A sum of squares for the Hubbard model on a square

The operator cᵢσ removes an electron of spin σ, with nᵢσ = c†ᵢσcᵢσ and nᵢ = nᵢ↑ + nᵢ↓. Summing over both spins, over all sites and over the bonds 1–2, 1–4, 2–3, 3–4, H = −Σ t(c†ᵢσcⱼσ + h.c.) + Σ U nᵢ↑nᵢ↓. There are N particles. Enclose the lowest eigenvalue E₀ for
  t = 1; U = 1; N = 4

Bounds are rounded outwards (lower ones down, upper ones up). Unless stated otherwise, percentages come from the rounded numbers as printed.

The aim is to write the energy as a constant plus squares A†A, whose means cannot be negative. H is unchanged by complex conjugation, ↑ ↔ ↓ and the site permutations (1 2 3 4) and (1 3). Average the ground state over the group that these generate, and write ≃ between operators that then have equal means. Then H ≃ −16c†₁↑c₂↑ + 4n₁↑n₁↓. Take
  A₁ = 2c₁↑ − 2c₂↑ + 2c₃↑ − 2c₄↑ − n₁↓c₁↑ + 2n₃↓c₃↑
    A₁†A₁ = 4n₁↑ + 4n₂↑ + 4n₃↑ + 4n₄↑ − 3n₁↑n₁↓ + 12n₃↑n₃↓ − (4c†₁↑c₂↑ − 4c†₁↑c₃↑ + 4c†₁↑c₄↑ + 4c†₂↑c₃↑ − 4c†₂↑c₄↑ + 4c†₃↑c₄↑ − 2n₁↓c†₁↑c₂↑ + 2n₁↓c†₁↑c₃↑ − 2n₁↓c†₁↑c₄↑ − 4n₃↓c†₁↑c₃↑ + 4n₃↓c†₂↑c₃↑ + 4n₃↓c†₃↑c₄↑ + 2n₁↓n₃↓c†₁↑c₃↑ + h.c.) ≃ 16n₁↑ − 32c†₁↑c₂↑ + 16c†₁↑c₃↑ + 9n₁↑n₁↓ − 8n₁↑c†₁↓c₂↓ + 4n₁↑c†₁↓c₃↓ − 4n₁↑n₃↑c†₁↓c₃↓
  A₂ = 2c†₁↑ + 4c†₂↑ + 2c†₃↑ + c†₄↑ − 2n₂↓c†₂↑ + n₄↓c†₄↑
    A₂†A₂ = 25 − 4n₁↑ − 16n₂↑ − 12n₂↓ − 4n₃↑ − n₄↑ + 3n₄↓ + 12n₂↑n₂↓ − 3n₄↑n₄↓ − (8c†₁↑c₂↑ + 4c†₁↑c₃↑ + 2c†₁↑c₄↑ + 8c†₂↑c₃↑ + 4c†₂↑c₄↑ + 2c†₃↑c₄↑ − 4n₂↓c†₁↑c₂↑ − 4n₂↓c†₂↑c₃↑ − 2n₂↓c†₂↑c₄↑ + 2n₄↓c†₁↑c₄↑ + 4n₄↓c†₂↑c₄↑ + 2n₄↓c†₃↑c₄↑ − 2n₂↓n₄↓c†₂↑c₄↑ + h.c.) ≃ 25 − 34n₁↑ − 40c†₁↑c₂↑ − 16c†₁↑c₃↑ + 9n₁↑n₁↓ + 8n₁↑c†₁↓c₂↓ − 4n₁↑c†₁↓c₃↓ + 4n₁↑n₃↑c†₁↓c₃↓
  (Σn − 4) ≃ −4 + 8n₁↑, whose mean is 0
Let W = 4A₁†A₁ + 4A₂†A₂ + 9(Σn − 4), and compare it with the energy term by term:
operator | coefficient in W | in 18H
c†₁↑c₂↑ | 4·(−32) + 4·(−40) = −288 | −288
n₁↑n₁↓ | 4·9 + 4·9 = 72 | 72
n₁↑ | 4·16 + 4·(−34) + 9·8 = 0 | 0
c†₁↑c₃↑ | 4·16 + 4·(−16) = 0 | 0
n₁↑c†₁↓c₃↓ | 4·4 + 4·(−4) = 0 | 0
n₁↑c†₁↓c₂↓ | 4·(−8) + 4·8 = 0 | 0
n₁↑n₃↑c†₁↓c₃↓ | 4·(−4) + 4·4 = 0 | 0
1 | 4·25 + 9·(−4) = 64 | 0
So 18H ≃ W − 64. As ⟨W⟩ ≥ 0, E₀ ≥ −32/9 ≥ −3.5556.

For an upper bound, take the product (unnormalized; a ket lists its sites' occupations 0, ↑, ↓ or 2, and its own creation operators stand in the order of those sites, ↑ before ↓):
  3|20⟩ + 4|↑↓⟩ − 4|↓↑⟩ + 3|02⟩ on sites 1 and 2, with ⟨c†₁↑c₂↑⟩ = ⟨c†₁↓c₂↓⟩ = 12/25, ⟨n₁↑n₁↓⟩ = ⟨n₂↑n₂↓⟩ = 9/50
  3|20⟩ + 4|↑↓⟩ − 4|↓↑⟩ + 3|02⟩ on sites 3 and 4, with ⟨c†₃↑c₄↑⟩ = ⟨c†₃↓c₄↓⟩ = 12/25, ⟨n₃↑n₃↓⟩ = ⟨n₄↑n₄↓⟩ = 9/50
The blocks are created one after another. Between two of them, hopping has mean 0, and densities are independent. This gives −8·(12/25) = −96/25 from the hopping and 4·(9/50) = 18/25 from the interaction. So ⟨H⟩ = −3.12.

Hence −3.5556 ≤ E₀ ≤ −3.12, a gap of 11% of the energy that the trial state gains by hopping (3.84). Numerically (uncertified) E₀ ≈ −3.3408, so the upper bound has 51% of the slack. Of the unrounded lower bound's slack in the ground state, in shares rounded to add up, the squares in turn hold 50%, 50%.